The Hartree–Fock weight in phenazine, from energy moments

Phenazine, C₁₂H₈N₂, has the SMILES c1ccc2nc3ccccc3nc2c1, whose order numbers its heavy atoms. It is held planar, with these (y, z) in Å and their images under y → −y and z → −z: C1 (−0.71, −3.57), C3 (1.42, −2.39), C4 (0.72, −1.14), N5 (1.43, 0). Hydrogens lie on the outer bisectors, with C–H = 1.09 Å. Ĥ is the Coulomb Hamiltonian of 8 of its 14 valence π electrons (86 electrons in all are frozen) in 9 orbitals: π₄² π₅² π₆² π₇² of Hartree–Fock (RHF) in 6-31G, and the lowest 5 of the 7 virtual π combinations closest to the STO-3G space. Its rounded integrals define a finite-basis problem, not the continuum one. Energies are in mEh, with totals counted from E(RHF) = −567.751 Eh. The Fock levels are π₄ −437, π₅ −355, π₆ −328, π₇ −292, π₈ 86 (20% each on N12 and N5), π₉ 177, π₁₀ 223, π₁₁ 273 (11% each on N12 and N5) and π₁₂ 300. Percentages are uncertified weights of orbitals on atoms and, below, of vectors in excitations i → a of the RHF determinant (only the largest are listed).

ψ is the lowest of 1368 ¹Ag states (in D₂h), with energy E₀. Bound w = |⟨Φ|ψ⟩|², for the RHF determinant Φ, from its Lanczos coefficients a_k (diagonal) and b_k, which encode its energy moments, and a sharp floor under the second level. Bounds are rounded outwards. Widths are taken from the printed bounds; other table entries, intermediate steps and diagnostics use unrounded values.

As exceptions, (V/D)², the share of the variance and the share of the slack come from the printed numbers.

The second ¹Ag level (33% π₄ → π₈), rounded down, is β = 239. A verified Cholesky factorization of Ĥ − β plus a rank-one term proves that only ψ lies below it (this step needs the whole matrix, and is not timed below). So w is Φ's whole weight below 239. These are the heaviest excitations in ψ, each with the norm V and mean energy D of its part of ĤΦ, and the first-order weight (V/D)² (all uncertified):
excitation | coupling V | energy D | (V/D)² | weight in ψ
π₆ π₇ → π₈ π₉ | 67 | 625 | 0.011 | 0.012
π₇² → π₈² | 43 | 450 | 0.0091 | 0.011
π₅ π₇ → π₈ π₁₀ | 52 | 731 | 0.0051 | 0.010
π₄ π₇ → π₈ π₁₂ | 51 | 852 | 0.0036 | 0.0064
π₅ π₆ → π₉ π₁₀ | 57 | 784 | 0.0053 | 0.0059

Their V² make up 31% of the variance, b₁² = 217.63². With a₁ = 0, Cantelli's inequality gives w ≥ 239²/(239² + 217.63²) ≈ 0.546. Next, a₂ = 784.06, so the Ritz values are 392.03 ∓ √(392.03² + 217.63²) = −56.36 and 840.42. As E₀ is below the first, averaging (Ĥ − 840.42)² in Φ gives w ≤ (217.63² + 840.42²)/896.78² ≈ 0.938 (Gauss). For the other side, the pivots of the Lanczos matrix minus β start from d₁ = −239, with d₂ = 784.06 − 239 + 217.63²/239 = 743.2. Closing the chain with a* = β + b₂²/d₂ = 239 + 357.12²/743.2 = 410.6 makes β an eigenvalue, with the levels −78.7, 239 and 1034.3 (Gauss–Radau) and the lowest eigenvector (1, −0.3615, 0.2638). No spectrum with these moments has less weight below β (Chebyshev–Markov–Stieltjes), so w ≥ 1/(1 + 0.3615² + 0.2638²) ≈ 0.833.

Repeating this for 9 steps (13 ms to find a_k and b_k), the lowest levels also enclose E₀ (Lehmann, Ritz). The last column uses the uncertified w = 0.90454:
k | a_k | b_k | d_k | a* | E₀ ≥ | E₀ ≤ | w ≥ | w ≤ | width/(1 − w)
1 | 0 | 218 | −239 | 41 | −198.2 | 0 | 0.546 | 1 | 4.8
2 | 784 | 357 | 743 | 411 | −78.7 | −56.3 | 0.833 | 0.938 | 1.1
3 | 1264 | 590 | 854 | 647 | −67.7 | −63.0 | 0.888 | 0.918 | 0.31
4 | 1450 | 751 | 803 | 940 | −66.0 | −64.6 | 0.899 | 0.910 | 0.12
5 | 1846 | 825 | 905 | 991 | −65.55 | −65.14 | 0.9028 | 0.9067 | 0.041
6 | 2047 | 1026 | 1055 | 1235 | −65.43 | −65.28 | 0.9039 | 0.9056 | 0.018
7 | 2171 | 991 | 936 | 1287 | −65.394 | −65.345 | 0.90433 | 0.90495 | 0.0065
8 | 2162 | 944 | 874 | 1259 | −65.384 | −65.367 | 0.90446 | 0.90469 | 0.0024
9 | 2173 | 935 | 914 | 1195 | −65.3797 | −65.3747 | 0.904513 | 0.904594 | 0.00085

At k = 3, 55% of the slack is in the lower bound, whose spectrum puts 0.054 at 239. The true second level has 0.0061, and the heaviest excited levels have 0.0061 at 239 (33% π₄ → π₈), 0.0061 at 296 (38% π₇² → π₈²) and 0.012 at 413 (16% π₆ π₇ → π₈ π₉), uncertified. Lowering β to 87 or −5 would leave w ≥ 0.829 or 0.573. Knowing E₀ = −65.38 would give Eckart's w ≥ 239/304.38 ≈ 0.785, and Gordon's w ≤ 1/(1 + (65.38/217.63)²) ≈ 0.918, and then [0.892, 0.909] at k = 2, [0.9021, 0.9056] at k = 3 and [0.90389, 0.90487] at k = 4.